7 to 60 fermions held together by softened gravity

N identical fermions move in the three-dimensional continuum at zero total momentum, with H = Σpᵢ²/2m + Σv(rᵢⱼ) over all pairs and v(r) = −erf(r)/r. Units are ħ = m = 1. They have three spin states. Bound the bottom E of the spectrum when these hold 3 + 2 + 2, 3 + 3 + 3, 6 + 6 + 5 or 20 + 20 + 20 particles.

Bounds are rounded outwards (lower ones down, upper ones up), with each boson energy in the summary rounded up. Gaps come from the printed numbers.

Pairs. At zero total momentum H is the sum over pairs of ap² + v with a = 2/N (Hall–Post), so an even pair is above that operator's lowest even level, and an odd pair above its lowest odd one (0 if there is none). Even pairs outnumber odd ones by at most Σ(column − row) over the Young diagram whose columns are the spin populations.
Stars. H is also half the sum, over each choice of a central particle, of the others moving independently around it in ap² + v with a = 1/(N − 1) (Lévy-Leblond). They must fill its levels by Pauli's rule. Let Fₙ be the sum of the lowest n states; labels such as 1p count the levels within a partial wave. A spin state with n particles then contributes [(N − n)Fₙ + nFₙ₋₁]/2.
Upper bounds come from determinants of oscillator orbitals, the lowest being exp(−r²/2s), filled in the order x, y, z, xx, xy, xz, yy, …. With Q quanta, their internal kinetic energy is (Q + (3/2)(N − 1))/2s, and their potential energy is a sum of Talmi integrals Iₖ, the means of v in the densities r²ᵏ exp(−r²/2s). As v is concave in r², any tangent α + λr² lies above it, and that solvable problem bounds E from the same side (envelope theory).

N = 3 + 2 + 2. At a = 2/7 the even and odd levels are at least −0.4462 and −0.2038. The diagram gives 1, so at least 10 of the 21 pairs are odd, and E ≥ 11 × (−0.4462) + 10 × (−0.2038) ≥ −6.947. At a = 1/6 the lowest states are at or above −0.5578 (1s) and −0.3087 (1p ×3), so E ≥ 2 F₃ + 6.5 F₂ + 2 F₁ = 2 × (−1.1752) + 6.5 × (−0.8665) + 2 × (−0.5578) ≥ −9.099. The determinant has Q = 4 and ⟨H⟩ = 6.5/s + (39/4)I₀ + (17/2)I₁ + (11/4)I₂. At s = 1.58, I₀, I₁, … ≈ −0.5532, −0.4132, −0.3369, so ⟨H⟩ ≈ 4.114 − 9.832 and E ≤ −5.718. The tangent at r = 2.69 has α ≈ −0.55714 and λ ≈ 0.025627, so E ≤ 21α + 13√(14λ) ≤ −3.913.

N = 3 + 3 + 3. At a = 2/9 the even and odd levels are at least −0.4988 and −0.2499. The diagram gives 0, so at least 18 of the 36 pairs are odd, and E ≥ 18 × (−0.4988) + 18 × (−0.2499) ≥ −13.48. At a = 1/8 the lowest states are at or above −0.6146 (1s) and −0.3717 (1p ×3), so E ≥ 9 F₃ + 4.5 F₂ = 9 × (−1.3580) + 4.5 × (−0.9863) ≥ −16.67. The determinant has Q = 6 and ⟨H⟩ = 9/s + 15I₀ + 15I₁ + 6I₂. At s = 1.21, I₀, I₁, … ≈ −0.61016, −0.46624, −0.38343, so ⟨H⟩ ≈ 7.438 − 18.447 and E ≤ −11.00. The tangent at r = 2.28 has α ≈ −0.6539 and λ ≈ 0.04153, so E ≤ 36α + 18√(18λ) ≤ −7.97.

N = 6 + 6 + 5. At a = 2/17 the even and odd levels are at least −0.6262 and −0.3853. The diagram gives −24, so at least 80 of the 136 pairs are odd, and E ≥ 56 × (−0.6262) + 80 × (−0.3853) ≥ −65.90. At a = 1/16 the lowest states are at or above −0.7378 (1s), −0.5273 (1p ×3), −0.4025 (2s) and −0.3602 (1d ×5), so E ≥ 11 F₆ + 12 F₅ + 2.5 F₄ = 11 × (−3.0824) + 12 × (−2.7222) + 2.5 × (−2.3197) ≥ −72.38. The determinant has Q = 19 and ⟨H⟩ = 21.5/s + (2447/64)I₀ + (1033/16)I₁ + (321/32)I₂ + (253/16)I₃ + (471/64)I₄. At s = 0.723, I₀, I₁, … ≈ −0.72148, −0.57931, −0.48757, −0.42496, −0.37998, so ⟨H⟩ ≈ 29.74 − 79.39 and E ≤ −49.65. The tangent at r = 1.85 has α ≈ −0.7852 and λ ≈ 0.07289, so E ≤ 136α + 43√(34λ) ≤ −39.09.

N = 20 + 20 + 20. At a = 1/30 the even and odd levels are at least −0.8297 and −0.6569. The diagram gives −510, so at least 1140 of the 1770 pairs are odd, and E ≥ 630 × (−0.8297) + 1140 × (−0.6569) ≥ −1272. At a = 1/59 the lowest states are at or above −0.9079 (1s), −0.7741 (1p ×3), −0.6657 (2s), −0.6515 (1d ×5), −0.5633 (2p ×3) and −0.5405 (1f ×7), so E ≥ 60 F₂₀ + 30 F₁₉ = 60 × (−12.6268) + 30 × (−12.0863) ≥ −1121. The determinant has Q = 135 and ⟨H⟩ = 111.75/s + ⟨V⟩. At s = 0.287, ⟨H⟩ ≈ 389.4 − 1257.1 and E ≤ −867. The tangent at r = 1.36 has α ≈ −0.9542 and λ ≈ 0.1400, so E ≤ 1770α + 223.5√(120λ) ≤ −772.

Summary. The first bound puts every pair in the even level. The gap is between the best lower bound and the upper one, relative to the size of the lower bound.
N | no Pauli rule | parity | stars | upper bound | gap
3 + 2 + 2 | −9.371 | −6.947 | −9.099 | −5.718 | 18% (parity)
3 + 3 + 3 | −17.96 | −13.48 | −16.67 | −11.00 | 18% (parity)
6 + 6 + 5 | −85.17 | −65.90 | −72.38 | −49.65 | 25% (parity)
20 + 20 + 20 | −1469 | −1272 | −1121 | −867 | 23% (stars)
Subtracting the energy of a Gaussian state of as many bosons proves that antisymmetry costs at least −6.947 + 9.181 = 2.234 for N = 7, −13.48 + 17.69 = 4.21 for N = 9, −65.90 + 84.66 = 18.76 for N = 17 and −1121 + 1467 = 346 for N = 60.